Inner projections for two electrons on a ring, with truncated Coulomb repulsion

Two spin-polarized electrons on a ring have H = ½(p₁² + p₂²) + V, with V = 3/(1 + r) along the chord r, for unit radius. E is the lowest level with total angular momentum 1.

Bounds are rounded outwards (lower ones down, upper ones up). Gaps come from the printed numbers.

Write the state as f(r) times the free state with momenta 0 and 1. On f, H = 1/2 + K + V, and means ⟨…⟩ have the weight r²/(4 − r²)^(1/2) on [0, 2]. Here Krᵏ = ¼k(k + 2) rᵏ − k(k + 1) rᵏ⁻², so Kr² = −6 + 2r² and Kr³ = −12r + (15/4)r³. Its levels are 0, 2, 6, … ⟨Krᵏ⟩ = 0 and ⟨r⟩ = μ = (16/3)/π ≈ 1.697653 give ⟨r²⟩ = 3, ⟨r³⟩ = (16/5)μ, ⟨r⁴⟩ = 10, ⟨r⁵⟩ = (384/35)μ, ⟨r⁶⟩ = 35 and ⟨r⁷⟩ = (4096/105)μ.

Schwarz's inequality gives V ≥ |g⟩⟨g|/⟨g²/V⟩ for any g. Choosing g = (K − ε)f makes this weaker repulsion solvable: it lifts as many of K's levels above ε as the quadratic form G = ⟨fg⟩ + ⟨g²/V⟩ has negative directions. Try f = 1, with Kf = 0 and 1/V = (1 + r)/3:
⟨(1 + r)f²⟩ = ⟨1 + r⟩ = 1 + μ.
So G ≈ 0.89922ε² − ε, negative from 0 to 1.112. Hence E − 1/2 ≥ 1.112.

At ε = 1.121, one level must be lifted:
f = 1 + 0.19r² − 0.034r³
g = −2.261 + 0.408r + 0.16701r² − 0.089386r³
⟨fg⟩ ≈ ⟨−2.261 + 0.408r − 0.26258r² + 0.065008r³ + 0.0178599r⁴ − 0.02266168r⁵ + 0.003039124r⁶⟩ ≈ −2.14006
⟨g²/V⟩ ≈ ⟨1.70404 + 1.089048r − 0.8112437r² − 0.01609052r³ + 0.1651457r⁴ − 0.02496778r⁵ − 0.007288952r⁶ + 0.002663286r⁷⟩ ≈ 2.13940.
G ≈ −0.00066 < 0, so E − 1/2 ≥ 1.121. Bazley's projection on 1, 2, 4, 8 and 16 of K's eigenfunctions gives 1.1120, 1.1204, 1.121370, 1.1214454 and 1.12144914.

Building f from the first n of 1, r², r³, …, with Rayleigh–Ritz in the same, encloses E − 1/2. Gaps are relative to V's shift of this level, about 1.12.
n | lower | upper | gap | time
2 | 1.1204 | 1.1218 | 0.13% | 9 ms
3 | 1.12134 | 1.12147 | 0.012% | 10 ms
4 | 1.121439 | 1.121450 | 0.00098% | 10 ms
6 | 1.121449186 | 1.121449277 | 8.1×10⁻⁶% | 20 ms
So 1.621449186 ≤ E ≤ 1.621449277.